The second electron miniband of a CdTe/CdMgTe superlattice with five layers in 11.5 nm

At zero in-plane momentum, an electron's envelope u(z) has H = −(d/dz) p (d/dz) + V, with p = (38.1/m) meV nm² for a relative mass m. These model layers repeat without end:

layer | material | d (nm) | V (meV) | m
1 | Cd0.7Mg0.3Te | 2 | 360 | 0.12
2 | CdTe | 3.5 | 0 | 0.1
3 | Cd0.9Mg0.1Te | 1.5 | 120 | 0.11
4 | Cd0.7Mg0.3Te | 1.5 | 360 | 0.12
5 | CdTe | 3 | 0 | 0.1

Enclose miniband 2 for all Bloch vectors, in meV.

All bounds are rounded outwards (lower ones down, upper ones up). Widths, gaps and percentages come from the printed bounds.

A free (Neumann) cut lets u jump, so it can only lower the levels. A hard (Dirichlet) one forces u = 0, and can only raise them. Neither leaves any dependence on the Bloch vector. Cutting all five interfaces leaves boxes with levels V + p(jπ/d)², from j = 0 if free and j = 1 if hard. Here p ≈ 317.5, 381.0, 346.4, 317.5, 381.0 and pπ²/d² ≈ 783.4, 307.0, 1519, 1393, 417.8. Rounded outwards, the free levels start 0, 0, 120 and the hard ones 307, 418, 1144.

Cutting through the middles of layers 1 and 4 leaves two wells.

between layers | lowest free levels ≥ | lowest hard levels ≤
1 and 4 | 78.1, 263.1 | 102.7, 385.6
4 and 1 | 99.5, 386.0 | 175.5, 702.6

Sorted, these put miniband 2 in [99.5, 175.5] and miniband 3 above 263.1, which proves a gap between them.

Each level is certified by a count. A layer's solution with end values u and w gives ⟨H − E⟩ = a(u² + w²) − 2buw, where q = √(|E − V|/p), a = pq cot qd and b = pq/sin qd (hyperbolic if E < V). Adding these forms gives an exact Schur complement, a cyclic matrix in which neighbouring interfaces couple by −b (the last by +b if u is antiperiodic). So the levels below E number Σ ⌊qd/π⌋, over layers with E > V, plus that matrix's negative pivots (Wittrick–Williams).

By Floquet theory the bottom of miniband 2 is the second antiperiodic level. At E = 126.8, with p and q unrounded in the later columns:

layer | E − V | q | qd | a | b
1 | −233.2 | 0.8570 | 1.714 | 290.36 | 101.32
2 | 126.8 | 0.5769 | 2.019 | −105.72 | 243.90
3 | 6.8 | 0.1401 | 0.210 | 227.50 | 232.62
4 | −233.2 | 0.8570 | 1.286 | 317.16 | 162.93
5 | 126.8 | 0.5769 | 1.731 | −35.45 | 222.64

From the interface before layer 1, the diagonal is 254.91, 184.64, 121.78, 544.66, 281.71 and the corner entry 222.64. These rounded entries have pivots 255, 144, −290, 731, 0.66, of the same signs as the exact ones, so the count is 0 + 1 = 1 and the bottom is above 126.8.

The top of miniband 2 is the second periodic level. At E = 141.3:

layer | E − V | q | qd | a | b
1 | −218.7 | 0.8300 | 1.660 | 283.28 | 103.98
2 | 141.3 | 0.6090 | 2.131 | −145.68 | 273.97
3 | 21.3 | 0.2480 | 0.372 | 220.16 | 236.32
4 | −218.7 | 0.8300 | 1.245 | 311.16 | 165.48
5 | 141.3 | 0.6090 | 1.827 | −60.77 | 239.85

From the interface before layer 1, the diagonal is 222.51, 137.60, 74.48, 531.32, 250.39 and the corner entry −239.85. These rounded entries have pivots 223, 89.0, −769, 604, −0.33, of the same signs as the exact ones, so the count is 0 + 2 = 2 and the top is below 141.3.

Bisecting on the same count gives the levels for each choice of cut:

cut at | bottom ≥ | top ≤ | excess over the last row's width | time
every interface | 0 | 418 | 2809% | –
every barrier | 99.5 | 175.5 | 429% | 0.1 s
middle of layer 1 only | 118.2 | 147.6 | 105% | 34 ms on average
middle of layer 2 only | 102 | 261 | 1006% | –
middle of layer 3 only | 125.4 | 145.1 | 37% | –
middle of layer 4 only | 113.1 | 156.9 | 205% | –
middle of layer 5 only | 126 | 294 | 1069% | –
no cut | 126.89 | 141.26 | – | 34 ms

The free cut in layer 4 loses about 14 at the bottom. Adding γu² just after it and subtracting γu² just before it changes nothing in the uncut crystal, but makes the bound 123.11 at γ = 110, 126.89 at γ = 210 and 104.06 at γ = 420 meV nm. These γ are chosen from the uncut crystal's edge state, as about half, once and twice its p(du/dz)/u ≈ 212 there.

With no cut, the bottom is also at most 126.90 and the top at least 141.25, so the width lies in [14.35, 14.37]. Miniband 1 ends in [89.37, 89.38], so the gap below lies in [37.51, 37.53]. Miniband 3 starts in [294.09, 294.10], so the gap above lies in [152.83, 152.85].